Frustrating spins 1/2 on an 11-site fragment of the triangular lattice

All 11 sites have spin s = 1/2. H = Σ J Sᵢ·Sⱼ over 14 bonds:
J = 1 on 1–3, 2–4, 3–4, 4–5, 4–6, 6–8, 7–8, 7–10, 8–9, 8–11
J = x on 2–5, 3–6, 6–7, 9–11
As x rises from 0, bound the first point x* at which the ground state's total spin changes.

Bounds are rounded outwards (lower ones down, upper ones up), and the intercepts and slopes of the states' lines are rounded up. Percentages come from the printed bounds.

Write H = A + xB. For x ≤ 0, Lieb–Mattis applies to the sublattices {1,4,8,10} and {2,3,5,6,7,9,11}, of spins 4×1/2 = 2 and 7×1/2 = 7/2, so S = 3/2. Let E be the lowest energy with S = 3/2, and F that of the other 5 sectors. Certified diagonalization (<0.1 s) gives, at x = 0:
S | multiplets | energy ≥ | slope ⟨B⟩ ≤
1/2 | 132 | −3.977 | 0.681
3/2 | 165 | −4.151 | 0.722
5/2 | 110 | −3.378 | 0.883
7/2 | 44 | −2.563 | 0.960
9/2 | 10 | −0.185 | 0.973
The one sector left out has energy ≥ 2.499.

Split B into solvable pieces, with S(…) summing spins:
  S₆·S(3,7) ≥ −(1/2)×(1 + 1) = −1
  S₂·S₅ ≥ −(1/2)×(1/2 + 1) = −0.75; likewise S₉·S₁₁
So B ≥ −1 − 2×0.75 = −2.5. By Weyl, F ≥ −3.977 − 2.5x while E's state at x = 0 gives E ≤ −4.15 + 0.722x, so x* ≥ 0.173/3.222 ≥ 0.0536.

E and F are concave, so they lie above their chords and below their states' lines ⟨A⟩ + x⟨B⟩. The spin holds while one of E's lines is under F's chords, and has changed once one of F's lines is under E's chords. A coarse scan first finds the spin changed at x = 1, so start there.
x = 1: E ≥ −3.697 with line −3.767 + 0.071x, and F ≥ −4.174 (S = 1/2) with line −2.626 − 1.546x.
  −4.15 + 0.722x minus F's chord is −0.173 at 0 and 0.746 at 1, so x* ≥ 1×0.173/0.919 ≥ 0.18.
  −2.626 − 1.546x minus E's chord is 1.525 at 0 and −0.475 at 1, so x* ≤ 1×1.525/2 ≤ 0.77.
x = 0.5: E ≥ −3.84 with line −4.083 + 0.488x, and F ≥ −3.741 (S = 1/2) with line −3.539 − 0.402x.
  [0, 0.5] is safe: at worst, at 0.5, −3.839 < −3.741.
  −4.083 + 0.488x minus F's chord is −0.098 at 0.5 and 0.579 at 1, so x* ≥ 0.5 + 0.5×0.098/0.677 ≥ 0.572.
  −3.539 − 0.402x minus E's chord is 0.1 at 0.5 and −0.244 at 1, so x* ≤ 0.5 + 0.5×0.1/0.344 ≤ 0.646.
x = 0.7: E ≥ −3.758 with line −3.99 + 0.334x, and F ≥ −3.83 (S = 1/2) with line −3.483 − 0.493x.
  −3.99 + 0.334x minus F's chord is −0.082 at 0.5 and 0.0738 at 0.7, so x* ≥ 0.5 + 0.2×0.082/0.1558 ≥ 0.605.
  −3.483 − 0.493x minus E's chord is 0.1105 at 0.5 and −0.0701 at 0.7, so x* ≤ 0.5 + 0.2×0.1105/0.1806 ≤ 0.623.
x = 0.61: E ≥ −3.7907 with line −4.0386 + 0.4066x, and F ≥ −3.7873 (S = 1/2) with line −3.5127 − 0.45x.
  [0.5, 0.61] is safe: at worst, at 0.61, −3.790 < −3.788.
  −4.0386 + 0.4066x minus F's chord is −0.003274 at 0.61 and 0.07602 at 0.7, so x* ≥ 0.61 + 0.09×0.003274/0.079294 ≥ 0.6137.
  −3.5127 − 0.45x minus E's chord is 0.0035 at 0.61 and −0.0697 at 0.7, so x* ≤ 0.61 + 0.09×0.0035/0.0732 ≤ 0.6144.

So 0.6137 ≤ x* ≤ 0.6144. The width is 0.11% of the lower end, and Weyl's bound reached 8.7% of that end. Classical spins start to cant near 0.500. Further diagonalization finds a ground state with S = 1/2 at x = 0.616, 1, 1.5 and 2; S = 3/2 at x = 3, 5 and 10.